The mixture A₅B₄C₂ in a two-dimensional trap, with Gaussian forces

Five bosons A of mass 2, four bosons B of mass 6 and two bosons C of mass 1 move in ℝ², each with p²/2m + ½mx² (ħ = ω = 1). A pair at distance r has V = exp(−r²) for AA, V = −0.5 exp(−r²) for AB, V = −exp(−r²) for AC, V = −0.5 exp(−r²) for BB, V = −2 exp(−r²) for BC and V = 0.5 exp(−r²) for CC. E is the ground-state energy.

Bounds, including those on the pairs' levels, are rounded outwards (lower ones down, upper ones up). The gap and percentages come from the printed numbers.

The total mass is 10 + 24 + 2 = 36. Post's identity makes H − 1 a sum of pair terms ½wp² + ½kr² + V, with k = mm′/36 and w = (m + m′)²/(36mm′). Bazley's projection certifies their levels.
pair | number | k | w | √(wk) | first order | level ≥
AA | 10 | 1/9 | 1/9 | 0.1111 | 0.1111 + 0.5000 | 0.3364
AB | 20 | 1/3 | 4/27 | 0.2222 | 0.2222 − 0.3000 | −0.1066
AC | 10 | 1/18 | 1/8 | 0.08333 | 0.0833 − 0.4000 | −0.5552
BB | 6 | 1 | 1/9 | 0.3333 | 0.3333 − 0.3750 | −0.0534
BC | 8 | 1/6 | 49/216 | 0.1944 | 0.1944 − 0.9231 | −1.1383
CC | 1 | 1/36 | 1/9 | 0.05556 | 0.0556 + 0.1667 | 0.1274
So E ≥ 1 + 10 × 0.3364 − 20 × 0.1066 − 10 × 0.5552 − 6 × 0.0534 − 8 × 1.1383 + 0.1274 = −12.6194.

The internal kinetic energy of A₅, B₄ and C₂ can be reshared, since any normalized mix of pᵢ − P/N, pⱼ − P′/N′ and two species' relative momentum is conjugate to r, with P and P′ their total momenta. A share s from N bosons of total mass M gives like pairs w = 4s/M, and n unlike pairs √w = Σ√(s(N − 1)²/Mn) + √((M + M′)²/36MM′n). A gives 0.108 (was 5/18) to AA, 0.582 (was 2/3) to AB and 0.31 (was 1/18) to AC; B gives 0.27 (was 5/18) to AB, 0.435 (was 2/3) to BB and 0.295 (was 1/18) to BC; C gives 0.326 (was 5/18) to AC, 0.668 (was 2/3) to BC and 0.006 (was 1/18) to CC (1.2 s to optimize).
pair | w, rounded down | √(wk) | first order | level ≥
AA | 0.108 × 2/5 ≥ 0.043200 | 0.06928 | 0.0693 + 0.6159 | 0.2942
AB | [√(0.582 × 2/25) + √(0.27 × 3/160) + √(289/43200)]² ≥ 0.13595 | 0.2129 | 0.2129 − 0.3051 | −0.1214
AC | [√(0.31 × 4/25) + √(0.326 × 1/20) + √(1/50)]² ≥ 0.24187 | 0.1159 | 0.1159 − 0.3240 | −0.4154
BB | 0.435 × 1/6 ≥ 0.072500 | 0.2693 | 0.2693 − 0.3939 | −0.1358
BC | [√(0.295 × 3/64) + √(0.668 × 1/16) + √(169/3456)]² ≥ 0.29490 | 0.2217 | 0.2217 − 0.8583 | −1.0353
CC | 0.006 × 2 ≥ 0.012000 | 0.01826 | 0.0183 + 0.3017 | 0.0868
Now E ≥ 1 + 10 × 0.2942 − 20 × 0.1214 − 10 × 0.4154 − 6 × 0.1358 − 8 × 1.0353 + 0.0868 = −11.6504.

From above take exp(−½Σar²), with a = −0.069 for AA, 0.53 for AB, 0.2 for AC, 1.4 for BB, 0.62 for BC and −0.0025 for CC. A pair has ⟨r²⟩ = R and ⟨exp(−r²)⟩ = (1 + R)^(−1), where R is its resistance in a network of conductances a. Modes within A have stiffness −5 × 0.069 + 4 × 0.53 + 2 × 0.2 = 2.175, within B have stiffness 5 × 0.53 + 4 × 1.4 + 2 × 0.62 = 9.49 and within C have stiffness 5 × 0.2 + 4 × 0.62 − 2 × 0.0025 = 3.475. Energies are rounded up.
pair | R | (1/2)a(1/m + 1/m′) | (1/2)kR | ⟨V⟩ | all such pairs
AA | 2/2.175 ≈ 0.9195 | −0.0345 | 0.0511 | 0.5210 | 5.3760
AB | (4/5)/2.175 + (3/4)/9.49 + 1/12.03 ≈ 0.5300 | 0.1767 | 0.0884 | −0.3267 | −1.2320
AC | (4/5)/2.175 + (1/2)/3.475 + 1/5.379 ≈ 0.6976 | 0.1500 | 0.0194 | −0.5890 | −4.1960
BB | 2/9.49 ≈ 0.2107 | 0.2334 | 0.1054 | −0.4129 | −0.4446
BC | (3/4)/9.49 + (1/2)/3.475 + 1/6.6425 ≈ 0.3735 | 0.3617 | 0.0312 | −1.4561 | −8.5056
CC | 2/3.475 ≈ 0.5755 | −0.0025 | 0.0080 | 0.3174 | 0.3229
With the centre of mass, E ≤ −7.6793.

So −11.6504 ≤ E ≤ −7.6793. The gap 3.9711 is 12% of the trial state's Σ|⟨V⟩| = 32.1, and resharing closed 20% of Post's. Gaussians of the unrounded widths overshoot the reshared levels by totals of 3.0139 for AA, 0.2271 for AB, 0.1916 for AC, 0.0018 for BB, 0.0418 for BC and 0.2490 for CC, leaving 0.2459 for the trial state's extra kinetic energy and rounding. Attraction wins, as E is below the free 11. Without the trap this state has internal energy −12.042 or less, so some of the atoms bind by themselves.

Changing only AB gives:
V for AB | A's share to AB | Post | reshared | upper
0.5 exp(−r²) | 0.151 | −0.888 | 0.964 | 3.978
−0.25 exp(−r²) | 0.496 | −9.204 | −8.135 | −4.494
−exp(−r²) | 0.694 | −19.970 | −18.988 | −14.499